Confining the equilibrium size of ¹A₁′ in two electrons on three charges 5/4 (equilateral triangle)

Two electrons move in the continuum around fixed point charges: X(1), X(2) and X(3) form an equilateral triangle of side R. In atomic units Ĥ = h₁ + h₂ + 1/r₁₂ + C/R, with h = −∇²/2 − (5/4)/r_X(1) − (5/4)/r_X(2) − (5/4)/r_X(3). Here C/R is the centres' exact repulsion, so C is 3·(25/16)/1 = 4.6875. The point group is D3h, with X(1) at (0.58, 0, 0)R, X(2) at (−0.29, 0.50, 0)R and X(3) at (−0.29, −0.50, 0)R. E(R) is the lowest level in ¹A₁′ (totally symmetric). Where is its minimum, with the shape held fixed?

Bounds are rounded outwards (lower ones down, upper ones up), and each chord's constant term comes from its rounded slope. Gaps and percentages come from the printed numbers, and the gaps are rounded up.

At each size, h is replaced by certified lower bounds on its levels, and 1/r₁₂ by the smaller (Q r₁₂ Q)⁻¹ on a set Q of orbital pairs. That is Bazley's lower bound on E, and it also gives a ρ below the next level. A normalized ψ of K correlated Gaussians gives the upper bound λ, with residual r = (Ĥ − λ)ψ. For a shift c that makes Ĥ + c positive, (Ĥ − E)(Ĥ − ρ)/(Ĥ + c) ≥ 0. This weighted form of Temple's inequality puts E within the gap μ(ρ + c)/(ρ − λ) of λ, for a certified μ ≥ ⟨r|(Ĥ + c)⁻¹|r⟩, rounded up far enough to cover the rounding of λ. An uncertified scan with a small basis locates the well and guides the choice of sizes. At R = 1.77, where ρ = −0.482 and c = 4.452:

K | λ | weighted gap
8 | −1.6625 | 0.00510·3.97/1.1805 ≤ 0.0172
16 | −1.66415 | 0.000834·3.97/1.18215 ≤ 0.00281
32 | −1.664450 | 7.97×10⁻⁵·3.97/1.182450 ≤ 0.000268
64 | −1.6644762 | 5.77×10⁻⁶·3.97/1.1824762 ≤ 0.0000194
128 | −1.66447799 | 6.15×10⁻⁷·3.97/1.18247799 ≤ 0.00000207

The well's lowest upper bound is U = −1.66447799, at R = 1.77. Other sizes, each with its own c, can do with fewer Gaussians where they lie well above that:

R | Bazley | ρ | K | λ | weighted gap | best lower bound L | seconds
0.6 | 0.0997 | 2.474 | 8 | 0.1602 | 0.00563·8.662/2.3138 ≤ 0.0211 | 0.1391 | 4.4
1.2 | −1.5632 | 0.026 | 16 | −1.52172 | 0.000843·5.52/1.54772 ≤ 0.00301 | −1.52473 | 5.1
1.6 | −1.6840 | −0.384 | 32 | −1.656828 | 7.13×10⁻⁵·4.687/1.272828 ≤ 0.000263 | −1.657091 | 7.1
1.725 | −1.6890 | −0.460 | 64 | −1.6640095 | 5.68×10⁻⁶·4.623/1.2040095 ≤ 0.0000219 | −1.6640314 | 14
1.757 | −1.6887 | −0.476 | 128 | −1.66443985 | 7.81×10⁻⁷·3.957/1.18843985 ≤ 0.00000261 | −1.66444246 | 35
1.766 | −1.6889 | −0.480 | 128 | −1.66447428 | 6.31×10⁻⁷·3.966/1.18447428 ≤ 0.00000212 | −1.66447640 | 37
1.77 | −1.6884 | −0.482 | 128 | −1.66447799 | 6.15×10⁻⁷·3.97/1.18247799 ≤ 0.00000207 | −1.66448006 | 39
1.774 | −1.6887 | −0.484 | 128 | −1.66447464 | 7.94×10⁻⁷·3.974/1.18047464 ≤ 0.00000268 | −1.66447732 | 42
1.78 | −1.6883 | −0.487 | 128 | −1.66445678 | 7.51×10⁻⁷·3.98/1.17745678 ≤ 0.00000254 | −1.66445932 | 37
1.805 | −1.6875 | −0.499 | 64 | −1.6642196 | 6.17×10⁻⁶·4.005/1.1652196 ≤ 0.0000213 | −1.6642409 | 13
1.9 | −1.6826 | −0.536 | 32 | −1.661225 | 7.93×10⁻⁵·3.897/1.125225 ≤ 0.000275 | −1.661500 | 6.4
2.25 | −1.6484 | −0.726 | 16 | −1.63257 | 0.000842·3.691/0.90657 ≤ 0.00343 | −1.63600 | 4.9
3.4 | −1.5222 | −0.955 | 8 | −1.5151 | 0.00552·3.567/0.5601 ≤ 0.0352 | −1.5222 | 4.4
5 | −1.4618 | −1.045 | 8 | −1.4585 | 0.00251·3.718/0.4135 ≤ 0.0226 | −1.4618 | 3.6
5.4 | −1.4636 | −1.047 | 32 | −1.458674 | 3.81×10⁻⁵·3.785/0.411674 ≤ 0.000351 | −1.459025 | 5.6
5.8 | −1.4629 | −1.043 | 8 | −1.4589 | 0.00167·3.849/0.4159 ≤ 0.0155 | −1.4629 | 4.1
6 | −1.4640 | −1.042 | 8 | −1.4601 | 0.00158·3.877/0.4181 ≤ 0.0147 | −1.4640 | 4.1
8 | −1.4797 | −1.020 | 8 | −1.4780 | 0.00117·4.595/0.4580 ≤ 0.0118 | −1.4797 | 4.2
11 | −1.5011 | −0.998 | 8 | −1.4998 | 0.00106·4.776/0.5018 ≤ 0.0101 | −1.5011 | 5.0

Scaling lengths by R turns R²Ĥ into a kinetic energy plus R times a fixed potential, so R²E is concave and lies above its chords. Between sizes a and b, R²(E − U) is therefore at least its own chord less |U|(R − a)(b − R). Give each size with L > U the reach w = R√((L − U)/|U|), rounded down. By Cauchy–Schwarz, E stays above U between two sizes whose reaches add up to more than the step between them:

R | L − U | w | w + next w, against the step
0.6 | 1.80357799 | 0.624 | 0.971 > 0.6
1.2 | 0.13974799 | 0.347 | 0.453 > 0.4
1.6 | 0.00738699 | 0.106 | 0.1342 > 0.125
1.725 | 0.00044659 | 0.0282 | 0.03631 > 0.032
1.757 | 0.00003553 | 0.00811 | 0.00983 > 0.009
1.766 | 0.00000159 | 0.00172 | —
1.77 | −0.00000207 | no reach | —
1.774 | 0.00000067 | 0.00112 | 0.00708 > 0.006
1.78 | 0.00001867 | 0.00596 | 0.02746 > 0.025
1.805 | 0.00023709 | 0.0215 | 0.1018 > 0.095
1.9 | 0.00297799 | 0.0803 | 0.3743 > 0.35
2.25 | 0.02847799 | 0.294 | 1.288 > 1.15
3.4 | 0.14227799 | 0.994 | 2.734 > 1.6
5 | 0.20267799 | 1.74 | 3.63 > 0.4
5.4 | 0.20545299 | 1.89 | 3.9 > 0.4
5.8 | 0.20157799 | 2.01 | 4.09 > 0.2
6 | 0.20047799 | 2.08 | 4.74 > 2
8 | 0.18477799 | 2.66 | 6.1 > 3
11 | 0.16337799 | 3.44 | —

For small R, uniting the centres and dropping the electrons' repulsion (1s², charge 15/4) gives E ≥ −14.0625 + 4.6875/R, which is at least 1.56 up to R = 0.3. Its reach there is 0.417, and 1.041 > 0.3 joins it to R = 0.6. Over R ≤ 11, then, E is lowest between R = 1.766 and 1.774 (±0.23%), which proves a local minimum. The chords there, rounded down to R²E ≥ 5.20791605 − 5.88845516R and 5.22261843 − 5.89676159R, keep E above −1.6644808 and −1.6644811, so that minimum is in [−1.6644811, −1.66447799]. E is at least −1.459025 at R = 5.4 and down to −1.4998 or less at 11, so a barrier separates the well from the latter size. Scaling a trial function of kinetic energy T from its own size a gives E(R) ≤ T(a/R)² + (λ − T)(a/R). That is weakest between R = 3.4 and 5, where T = 1.2582 and 1.4290, and keeps E below −1.416 all the way. So the barrier is between 0.20545299 and 0.2484811 high. The minimum is between 0.10197799 and 0.1019811 below separated centres with one 1s electron on a charge 5/4 and one 1s electron on another charge 5/4 (−25/32 − 25/32 = −1.5625), a depth known to ±0.0015%. Other ways of breaking up, or of changing shape, may lie lower. Bazley's bounds alone first exceed U at R = 1.2 and 2.25, going outwards.